Casimir bounds for Fe₄ as a centred triangle

All 4 sites are Fe³⁺ (s = 5/2). H = Σ J Sᵢ·Sⱼ over 6 bonds (model values, cm⁻¹):
J = 20 on 1–2, 1–3, 1–4
J = 1 on 2–3, 2–4, 3–4
Bound E₀, the lowest of its 1296 energies, by splitting H into solvable pieces.

Bounds are rounded outwards (lower ones down, upper ones up). Gaps come from the printed bounds.

If H is a sum of pieces, E₀ is at least the sum of their lowest eigenvalues. S(A) sums the spins on the sites A, so S(A)² = Σ s(s+1) + 2Σ Sᵢ·Sⱼ. Two such spins of sizes a and b, coupled to c (written a ⊗ b → c), have S(A)·S(B) = [c(c+1) − a(a+1) − b(b+1)]/2. Images are under the 6 symmetries generated by (3 4) and (2 3).

Minimizing each bond, E₀ ≥ −3×20×(5/2)×(5/2 + 1) − 3×(5/2)×(5/2 + 1) = −551.25. That would need S₁·S(2,3,4) = −3×8.75 = −26.25, below its minimum −21.25.

A star is a site with some of its neighbours. A linear program shares the couplings among stars:
  19.5 S₁·S(2,3,4) ≥ −19.5×(5/2)×(15/2 + 1) = −414.375
  0.5 S₂·S(1,3,4) ≥ −0.5×(5/2)×(15/2 + 1) = −10.625; likewise S₃·S(1,2,4) and S₄·S(1,2,3)
Pairs in several pieces get their full J: 19.5 + 0.5 = 20 on 1–2; 2×0.5 = 1 on 2–3 (and pairs equivalent by symmetry). So E₀ ≥ −414.375 − 3×10.625 = −446.25. No weights do better: ⟨Sᵢ·Sⱼ⟩ = −85/12 on 1–2, 1–3, 1–4, 2–3, 2–4, 3–4 obeys all such inequalities at this energy. But it makes S(1,2,3,4)² = 35 + 2×(−6×85/12) = −50, below its minimum 0.

Adding triangles and tetrahedra:
  18 S₁·S(2,3,4) ≥ −18×(5/2)×(15/2 + 1) = −382.5
  0.5 S(1,2,3)² ≥ 0.5×(1/2)×(3/2) = 0.375; likewise S(1,2,4)² and S(1,3,4)²
Pairs in several pieces get their full J: 18 + 2×1 = 20 on 1–2 (and pairs equivalent by symmetry). Subtract the squares' s(s+1) terms, 4.5×8.75 = 39.375. So E₀ ≥ −382.5 + 3×0.375 − 39.375 = −420.75. Bicliques such as S(1,2)·S(3,4) gain nothing.

S(A)², S(B)² and S(A)·S(B) commute, so mixed pieces are solvable too, bonded or not:
  20 S₁·S(2,3,4) + 0.5 S(2,3,4)² is least at 5/2 ⊗ 15/2 → 5: 20×(−21.25) + 0.5×63.75 = −393.125
Subtract the squares' s(s+1) terms, 1.5×8.75 = 13.125. So E₀ ≥ −393.125 − 13.125 = −406.25.

Any state's mean energy bounds E₀ from above. A collinear state with 2, 3, 4 down frustrates 2–3, 2–4, 3–4 and gives −3×125 + 3×6.25 = −356.25. In a coupled state Sᵢ acts as gᵢS(A) (projection theorem), with g = 1 at first. Joining A to B adds the energy K times the product S(A)·S(B), where K = Σ J gᵢgⱼ over the bonds between them:
  Align S(2,3,4) to 15/2: g = 1/3, inner bonds 3×1×6.25 = 18.75.
  S₁ with S(2,3,4), 5/2 ⊗ 15/2 → 5: product (30 − 8.75 − 63.75)/2 = −21.25, K = 3×20×(1/3) = 20, energy −425.
So E₀ ≤ 18.75 − 425 = −406.25, with S = 5.

method | certified E₀ | relative gap to −406.25
6 bonds | ≥ −551.25 | 36%
+ 16 stars | ≥ −446.25 | 9.8%
+ 5 triangles and tetrahedra | ≥ −420.75 | 3.6%
+ 3 bicliques | ≥ −420.75 | 3.6%
1 piece as above | ≥ −406.25 | 0
SDP, ⟨O†O⟩ ≥ 0 for O linear in the spins (2 moments, <0.1 s) | ≥ −498.76 | 23%
SDP, O quadratic (8 moments, <0.1 s) | ≥ −406.251 | <0.001%
collinear | ≤ −356.25 | 12%
coupled | ≤ −406.25 | 0

The bounds meet: E₀ = −406.25 cm⁻¹ exactly, and the coupled state minimizes every piece of the last split at once.